Random springs in a harmonic chain with third neighbours: the zero-point energy

Atoms of mass 1 on the infinite chain with third neighbours (short bonds join i to i + 1, and long bonds i to i + 3) have one displacement x each. A site has 2 short bonds and 2 long bonds. A bond costs ½K(x_i − x_j)², with K = 2 (short) and 1 (long). Independently, with probability 1/4, each long bond has its stiffness multiplied by 4.
Bound the quantum ground-state energy per atom, e, with ħ = 1.

Bounds and ranges, including those in percent, are rounded outwards (lower ends down, upper ends up). Gaps and other percentages come from the printed bounds.

Let ξ = 1 or 4 be the factor on a long bond's stiffness, so that ξ_k = ⟨ξᵏ⟩ = 7/4, 19/4, 67/4, 259/4. With D the force-constant matrix in mass-weighted coordinates, e = ½ tr √D per atom. This is 1.15791 to 1.15797 if every ξ = 1, and 1.64500 to 1.64505 if every ξ = 4. It is jointly concave in the ξ's and, as a trace norm, jointly convex in their square roots. By Jensen's inequality, the uniform crystal with ξ = 7/4 gives e ≤ 1.3026, and that with ξ = 25/16 = ⟨√ξ⟩² gives e ≥ 1.2685. Raising one ξ lowers D^(−1/2), and with it the slope of e in any other, so e is also concave in the probability. Two pure domains thus give e ≥ 3/4 × 1.15791 + 1/4 × 1.64500 ≥ 1.2796.

At most μ₀ = 1 mode per atom can have ω > 0. The moments μ_k = tr Dᵏ per atom are sums over closed walks on the springs. Staying on one has the weight K(1/m_i + 1/m_j), and stepping to another at the same atom ±K/m. Using one long bond j times brings a factor ξ_j:
μ₁ = 4 + 2ξ₁ = 15/2
μ₂ = 24 + 16ξ₁ + 4ξ₂ + 2ξ₁² = 617/8
μ₃ = 160 + 144ξ₁ + 48ξ₂ + 24ξ₁² + 8ξ₃ + 12ξ₁ξ₂ = 3789/4
μ₄ = 1120 + 1344ξ₁ + 512ξ₂ + 352ξ₁² + 128ξ₃ + 192ξ₁ξ₂ + 16ξ₄ + 32ξ₁ξ₃ + 18ξ₂² + 4ξ₁²ξ₂ = 210565/16

Now 2e sums ω over the modes, and μ_k sums ω²ᵏ. By Hölder's inequality, e ≤ ½√(μ₀μ₁) ≤ 1.3694 and e ≥ ½√(μ₁³/μ₂) ≥ 1.1694. Polynomials that are nonnegative for ω ≥ 0 and have no odd power beyond ω, summed over the modes, do better:
(ω − 2)²(ω − 4)²(ω² + 12ω + 44) = ω⁶ − 48ω⁴ + 1200ω² − 3456ω + 2816 ≥ 0, so 6912e ≤ 2816μ₀ + 1200μ₁ − 48μ₂ + μ₃, or e ≤ 1.3110.
ω(ω − 3)²(ω − 4)²(61ω³ + 854ω² + 4309ω + 8232) = 61ω⁸ − 3194ω⁶ + 64621ω⁴ − 762480ω² + 1185408ω ≥ 0, so 2370816e ≥ 762480μ₁ − 64621μ₂ + 3194μ₃ − 61μ₄, or e ≥ 1.2474.

Such polynomials with n double roots need the moments up to μ_2n, and the best roots are Gauss nodes. The moments are exact, from an expansion in the fluctuations of ξ with the listed number of terms.
n | μ_2n/μ_(2n−1) | terms | e ≥ | e ≤ | gap/upper bound | seconds from n − 1 to n
2 | 13.9 | 46 | 1.255 | 1.310 | 4.2% | 0.003
3 | 15.9 | 190 | 1.2691 | 1.2962 | 2.1% | 0.003
4 | 17.0 | 726 | 1.2754 | 1.2908 | 1.2% | 0.006
5 | 17.6 | 2619 | 1.2788 | 1.2889 | 0.78% | 0.02
6 | 18.1 | 9066 | 1.2805 | 1.2877 | 0.56% | 0.04
8 | 18.7 | 99544 | 1.2824 | 1.2865 | 0.32% | 0.4
10 | 19.1 | 1018870 | 1.28331 | 1.28597 | 0.21% | 6
11 | 19.3 | 3204004 | 1.28360 | 1.28582 | 0.17% | 27
In all, 1.28360 ≤ e ≤ 1.28582.

The random mixture lies 0.3% to 0.5% above two pure domains. At other probabilities, with n = 10:
probability | μ₁ | μ₂ | e ≥ | e ≤ | excess over domains
0.1 | 6.6 | 58.18 | 1.20749 | 1.21013 | 0.06% to 0.30%
0.5 | 9 | 110.5 | 1.40704 | 1.40953 | 0.3% to 0.6%
0.75 | 10.5 | 146.125 | 1.52725 | 1.52949 | 0.2% to 0.5%
0.9 | 11.4 | 168.58 | 1.59763 | 1.59968 | 0.08% to 0.22%